The hyperfine ground state of a manganese ion with 35 nuclei

A spin 3/2, S₁, has H = Σ A S₁·I (model values, MHz) with 12 × ¹⁴N (I = 1, A = 30), 4 × ³⁵Cl (I = 3/2, A = 12), 12 × ¹⁴N (I = 1, A = 10), 4 × ³⁵Cl (I = 3/2, A = 6), 2 × ¹⁴N (I = 1, A = 1) and 1 × ⁵⁵Mn (I = 5/2, A = −40). Bound the lowest energy E₀.

Bounds are rounded outwards (lower ones down, upper ones up), term by term in the sums for δ. Errors come from the printed bounds.

E₀ is at least the sum of the minima of H's parts, and for spins a ≤ b a dot product lies between −a(b+1) and ab. Nucleus by nucleus, E₀ ≥ −12×30×1×(3/2 + 1) − 4×12×(3/2)×(3/2 + 1) − 12×10×1×(3/2 + 1) − 4×6×(3/2)×(3/2 + 1) − 2×1×1×(3/2 + 1) − 40×(3/2)×(5/2) = −1625.

Call the groups' total spins S₂ to S₇. A star of bonds has no sign problem, so by Perron–Frobenius the ground state has each at its largest size, K = 12×1 = 12 for S₂, 4×3/2 = 6 for S₃, 12×1 = 12 for S₄, 4×3/2 = 6 for S₅, 2×1 = 2 for S₆ and 5/2 for S₇. Lieb–Mattis gives its total spin, S = |12 + 6 + 12 + 6 + 2 − 5/2 − 3/2| = 34. The collinear state gives E₀ ≤ −(3/2)×(30×12 + 12×6 + 10×12 + 6×6 + 1×2 + 40×5/2) = −1035, and group by group E₀ ≥ −30×(3/2)×(12 + 1) − 12×(3/2)×(6 + 1) − 10×(3/2)×(12 + 1) − 6×(3/2)×(6 + 1) − 1×(3/2)×(2 + 1) − 40×(3/2)×(5/2) = −1123.5.

Slice the couplings into nested layers, each with one coupling to a sum of spins S(…):
  18 S₁·S₂ ≥ −18×(3/2)×(12 + 1) = −351
  2 S₁·S(2,3) ≥ −2×(3/2)×(18 + 1) = −57
  4 S₁·S(2,3,4) ≥ −4×(3/2)×(30 + 1) = −186
  5 S₁·S(2,3,4,5) ≥ −5×(3/2)×(36 + 1) = −277.5
  S₁·S(2…6) ≥ −1×(3/2)×(38 + 1) = −58.5
  −40 S₁·S₇ ≥ −40×(3/2)×(5/2) = −150
So E₀ ≥ −1080.

The negative couplings give at least −150, and the positive ones can be treated better. Split S₁ into 3 spins 1/2, and minimize each alone. For spin 1/2 and A > 0 the ground state has every group up and the central spin down, mixed with single flip-flops. Its energy is −ΣAK/2 − δ, where the secular equation reads δ = Σ A²K/(2ΣAK + 2δ − A). Here 2ΣAK = 1180 and A²K = 30²×12 = 10800, 12²×6 = 864, 10²×12 = 1200, 6²×6 = 216, 1²×2 = 2. The right side falls with δ, so upper and lower bounds alternate, starting from half the largest A:
  δ ≤ 15 gives δ ≥ 10800/1180 + 864/1198 + 1200/1200 + 216/1204 + 2/1209 ≥ 9.15 + 0.72 + 1 + 0.17 + 0.001 = 11.041
  δ ≥ 11.041 gives δ ≤ 10800/1172.082 + 864/1190.082 + 1200/1192.082 + 216/1196.082 + 2/1201.082 ≤ 9.22 + 0.73 + 1.01 + 0.19 + 0.002 = 11.152
So E₀ ≥ −150 − 3×(1180/4 + 11.152) = −1068.456.

From above, couple spins of sizes a and b to c (a ⊗ b → c), step by step. In a coupled state Sᵢ acts as gᵢS(X) (projection theorem), with g = 1 at first. Joining X to Y adds the energy G times the product S(X)·S(Y), where G = Σ A gᵢgⱼ over the bonds between them:
  Align S(1,7) to 4: g = 3/8 for spin 3/2 and 5/8 for spin 5/2, inner bonds −40×3.75 = −150.
  Align S(2,3,4) to 30: g = 1/5 for spin 6 and 2/5 for spin 12.
  Align S(5,6) to 8: g = 1/4 for spin 2 and 3/4 for spin 6.
  S(1,7) with S(2,3,4), 4 ⊗ 30 → 26: product (702 − 20 − 930)/2 = −124, G = 30×(3/8)×(2/5) + 12×(1/5)×(3/8) + 10×(3/8)×(2/5) = 6.9, energy −855.6; g scales by (20 − 124)/702 = −4/27 and 31/27.
  S(1,2,3,4,7) with S(5,6), 26 ⊗ 8 → 34: product (1190 − 702 − 72)/2 = 208, G = 6×(−1/18)×(3/4) + 1×(−1/18)×(1/4) = −19/72, energy −494/9.
So E₀ ≤ −150 − 855.6 − 494/9 = −47722/45, with S = 34.

Diagonalizing 2681 states certifies −1067.67 ≤ E₀ ≤ −1067.66 MHz. Measured from the upper end, and relative to the 32.66 that it gains below the collinear state, the errors are 1706% for nuclei, 171% for groups, 38% for layers, 2.4% for δ and 22% for the coupled state. At total Sᶻ = 34, ⟨Sᶻ⟩ ≈ −1.440 for S₁, 11.893 for S₂, 5.986 for S₃, 11.978 for S₄, 5.995 for S₅, 2.000 for S₆ and −2.412 for S₇.